A donor in a flat parabolic dot

The confinement has ω_x = 0.5 and ω_y = 2. In effective atomic units and without spin, H = ½p² + 0.125x² + 2y² − 1/r. Enclose E, the lowest level with odd parity under x → −x and even parity under y → −y, in the 2D continuum.

Bounds, including intermediate ones, are rounded outwards (lower ones down, upper ones up), and each ε up to which W ≥ 0 is proved is rounded down. Gaps and percentages come from the printed numbers.

Expanded, H = H₀ − 1/r with H₀ = ½p² + 0.125x² + 2y². Its normal modes have Ω = 0.5 along x, with one quantum of 0.5 for the odd parity; Ω = 2 along y. So its spectrum in the sector starts at E₀ = 1.75.

Dropping the harmonic terms leaves the Coulomb level n = 3/2, so E ≥ −2/9. Giving 0.215p² to the attraction puts its level n = 3/2 at −(2/9)/0.43. Then H₀ − 0.215p² starts at 1.75·√0.57 ≥ 1.3212. Together, E ≥ 0.8044. From above, the trial function r e^(−λr) with n, abs(m) = 3/2, 1 has ⟨H⟩ = 0.5λ² − (2/3)λ + (95/32)/λ², and λ = 1.8 gives E ≤ 1.3363.

To prove E ≥ ε, show that H − ε has no negative eigenvalue. For a share t of the kinetic energy, write H − ε = [t(p² + λ²)/2 − 1/r] + W. The bracket is diagonal in the Sturmians, which are Coulomb functions with the common exponent λ and ⟨1/r⟩ = 1. Its entries are tλn − 1, with n = radial nodes + |m| + ½, so only the first few are negative. If W ≥ 0, then W ≥ WP(PWP)⁻¹PW for any projector P (Aronszajn), and with P on a few Sturmians that leaves a finite matrix. For one function φ, with w = ⟨s, Wφ⟩ on each Sturmian s, the determinant changes sign, so that one negative eigenvalue is lifted, if ⟨φ, Wφ⟩ + Σw²/(tλn − 1) < 0. Sturmians left out of a table have w = 0.

Take t = 0.254, λ = 2.2 and ε = 0.896. Then H₀ − 0.127p² starts at 1.75·√0.746 ≥ 1.5114. That is at least ε + tλ²/2 = 1.51068, so W ≥ 0. For the single Sturmian φ with n, abs(m) = 3/2, 1,
  Wφ = [2.4618/r − 3.316 + 0.125x² + 2y²]φ.
The table has each operator's element between s and φ at λ = 1. By scaling, w is their sum with the weights −3.316/2.2 ≈ −1.5073, 0.125/2.2³ ≈ 0.011739 and 2/2.2³ ≈ 0.18783, plus 2.4618 for s = φ.
s (n, abs(m)) | overlap | x² | y² | w | tλn − 1 | w²/(tλn − 1)
3/2, 1 | 3/2 | 45/8 | 15/8 | 0.6191 | −0.1618 | −2.369
5/2, 1 | −√3/2 | −45√3/8 | −15√3/8 | 0.5810 | 0.397 | 0.8503
7/2, 1 | 0 | 45√6/16 | 15√6/16 | 0.5122 | 0.9558 | 0.2745
7/2, 3 | 0 | 21√10/16 | −21√10/16 | −0.7309 | 0.9558 | 0.5589
9/2, 1 | 0 | −9√10/16 | −3√10/16 | −0.1323 | 1.5146 | 0.01156
9/2, 3 | 0 | −3√70/16 | 3√70/16 | 0.2762 | 1.5146 | 0.05037
The last column and ⟨φ, Wφ⟩ = 0.6191 add up to −0.0043 < 0. That lifts the bracket's only negative entry, so E ≥ 0.896.

Now P takes all Sturmians with n ≤ N. The upper bound is Rayleigh–Ritz's in the same shells, with its own λ, and both are checked in interval arithmetic.
N | functions | λ | t | lower | upper | gap/binding | seconds, given λ
3/2 | 1 | 2.2 | 0.254 | 0.896 | 1.34 | 0.55 | 0.01
5/2 | 2 | 3 | 0.157 | 0.898 | 1.21 | 0.38 | 0.02
7/2 | 4 | 2.4 | 0.216 | 0.9266 | 0.994 | 0.083 | 0.02
11/2 | 9 | 3 | 0.1509 | 0.9333 | 0.9451 | 0.014 | 0.01
15/2 | 16 | 3 | 0.1505 | 0.93559 | 0.9369 | 0.0016 | 0.02
21/2 | 30 | 3 | 0.1504 | 0.935786 | 0.935955 | 2.1e-4 | 0.03
29/2 | 56 | 5 | 0.0608 | 0.9358596 | 0.9358693 | 1.2e-5 | 0.04
41/2 | 110 | 5 | 0.06 | 0.935867758 | 0.935867796 | 4.7e-8 | 0.03
The binding energy obeys 0.814132204 ≤ E₀ − E ≤ 0.814132242, and relative gaps use its lower end. The earlier lower bounds fall short of the best upper one by 142% (free atom), 16% (shared kinetic energy) and 4.9% (one-function projection).

Keeping only the lowest angular momenta, at N = 29/2 and the same λ, with t searched afresh:
max abs(m) | its weight in ψ at N = 41/2 (uncertified) | lower | upper
1 | 0.9176 | 0.866 | 1.19
3 | 0.0750 | 0.9299 | 0.972
5 | 0.0067 | 0.93525 | 0.9408
7 | 6.3e-4 | 0.935799 | 0.93650
9 | 6.0e-5 | 0.935841 | 0.935946

At N = 29/2 and λ = 5, a small t leaves more Sturmians with tλn < 1, and a large t makes W ≥ 0 fail sooner:
t | 1/(tλ) | W ≥ 0 is proved up to ε = | lower
0.006 | 33.3 | 1.6697 | none found
0.02 | 10.0 | 1.4824 | 0.93570
0.03 | 6.67 | 1.3485 | 0.935800
0.0608 | 3.29 | 0.9359 | 0.9358596
0.12 | 1.67 | 0.1416 | 0.141

The best Ritz function's moments (uncertified), with the first trial's in brackets, are ⟨1/r⟩ ≈ 0.926 (1.20), ⟨x²⟩ ≈ 1.90 (1.16) and ⟨y²⟩ ≈ 0.231 (0.386).

Other levels, bounded the same way:
sector | level | lower | upper | level − E ≥ | ≤
even in x, even in y | 1 | −1.69751 | −1.69734 | −2.63338 | −2.63320
even in x, odd in y | 1 | 2.12772 | 2.12783 | 1.19185 | 1.19197
odd in x, odd in y | 1 | 3.09029 | 3.09030 | 2.15442 | 2.15444

Varying a factor on the confining frequencies:
factor | E₀ | binding at least | at most
0.3 | 0.525 | 0.50078 | 0.50080
0.7 | 1.225 | 0.69978 | 0.69979
1 | 1.75 | 0.81413 | 0.81414
1.4 | 2.45 | 0.94316 | 0.94317